Dicke model of 10 + 5 qubits

Qubits with Pauli matrices X, Y, Z form groups of N = 10 and 5, and Σₛ sums over group s. They couple to an untruncated mode through q = a + a† and yₛ = ΣₛXᵢ/√Nₛ. In units of a's quantum,
H = a†a + 0.125Σ₁Zᵢ + Σ₂Zᵢ + 0.4qy₁ + 0.4qy₂.
Enclose the ground energy E over all spin sectors, and ⟨q²⟩.

Bounds are rounded outwards (lower ones down, upper ones up), and product states' energies are rounded up. Gaps come from the printed numbers.

With |A|² = A†A, a†a = |a − a†|²/4 + q²/4 − 1/2, so the commuting coordinates x = (q, y₁, y₂) have the potential xᵀKx/4, with K = [1, 0.8, 0.8; 0.8, 0, 0; 0.8, 0, 0]. The qubits' splittings are Δ = 0.25, 2. If each group were an oscillator (Holstein–Primakoff), the squared frequencies would be the eigenvalues of diag(1, 0.25, 2)(K + diag(0, 0.25, 2)), so z³ − 5.0625z² + 2.8725z + 0.47 = 0 and z ≈ −0.132, 0.812, 4.38. A negative root means that ⟨X⟩ = 0 is unstable at large N, so there is no estimate. A product state with ⟨X⟩ = 0.959, 0.513, and each mode in its best Gaussian state, gives E ≤ −7.4414. Ritz's method on 2046 permutation-symmetric states about ⟨X⟩ = 0 gives E ≤ −7.4886, a gain of C ≈ 0.0472.

From below, subtract |A|²/4 for one operator A on each mode and each qubit, as if the ground state were a Gaussian in x.
For a: A = (a − a†) + 0.934q + 0.913y₁ + 0.305y₂. Its commutator leaves (0.934 − 1)/2 = −0.033.
For a qubit of group 1: A = −icY + 0.939(X − y₁/√10) + (0.091q + 0.117y₁ − 0.016y₂)/√10. Its own X has the weight 0.939 + (0.117 − 0.939)/10 = 0.8568, so c = 0.25/0.8568 ≈ 0.29178 makes the commutator supply 0.125Z. In the sum over the group, Σ(X − y/√N)² = N − y² and its cross terms cancel, so the group costs 10(c² + 0.939²)/4 ≤ 2.4172.
For a qubit of group 2: A = −icY + 1.534(X − y₂/√5) + (0.344q − 0.184y₁ + 1.503y₂)/√5. Its own X has the weight 1.534 + (1.503 − 1.534)/5 = 1.5278, so c = 2/1.5278 ≈ 1.30907, and the cost is 5(c² + 1.534²)/4 ≤ 5.0836.
Let W's rows be the linear forms in x that end each A. What is left of K is
K + diag(0, 0.939², 1.534²) − WᵀW = [0.001027, −0.000093, −0.000446; −0.000093, 0.000607, −0.000041; −0.000446, −0.000041, 0.000866].
That is positive semidefinite, with the nonzero pivots 0.0010, 6.0e-4, 6.6e-4, so E ≥ −0.033 − 2.4172 − 5.0836 = −7.5338.

With more digits, and with parts of W left out:
restriction | lower bound | gap/C | time
no x in the mode's A (adiabatic) | −7.942 | 9.6 | 10 ms
W diagonal | −8.679 | 25 | 10 ms
no q in the qubits' A | −7.611 | 2.6 | 10 ms
no y in the mode's A | −7.920 | 9.1 | 10 ms
no restriction | −7.5275 | 0.82 | 10 ms

Re-optimized squares give H + 0.05q² ≥ −7.0494 and H − 0.01q² ≥ −7.6545. Subtracting E ≤ −7.4886 and dividing shows 8.784 ≤ ⟨q²⟩ ≤ 16.59 in the ground state, where a's vacuum has 1.

With one thing changed, and C taken afresh in each row:
change | product state's ⟨X⟩ | its energy | oscillator estimate | E | gap/C
mode–qubit couplings × 0.25 | 0, 0 | −6.2500000 | −6.2619191 | [−6.2618741, −6.2618688] | 4.5e-4
× 0.5 | 0, 0 | −6.25000 | −6.30982 | [−6.30749, −6.30710] | 0.0068
× 0.75 | 0.819, 0.245 | −6.450 | unstable | [−6.553, −6.519] | 0.49
× 1.5 | 0.994, 0.852 | −11.929 | unstable | [−12.001, −11.952] | 2.1
× 2 | 0.998, 0.949 | −19.4839 | unstable | [−19.5382, −19.4935] | 4.7
each N × 4 | 0.959, 0.513 | −29.765 | unstable | [−29.849, −29.811] | 0.83
each N × 20 | 0.959, 0.513 | −148.828 | unstable | [−148.911, −148.874] | 0.80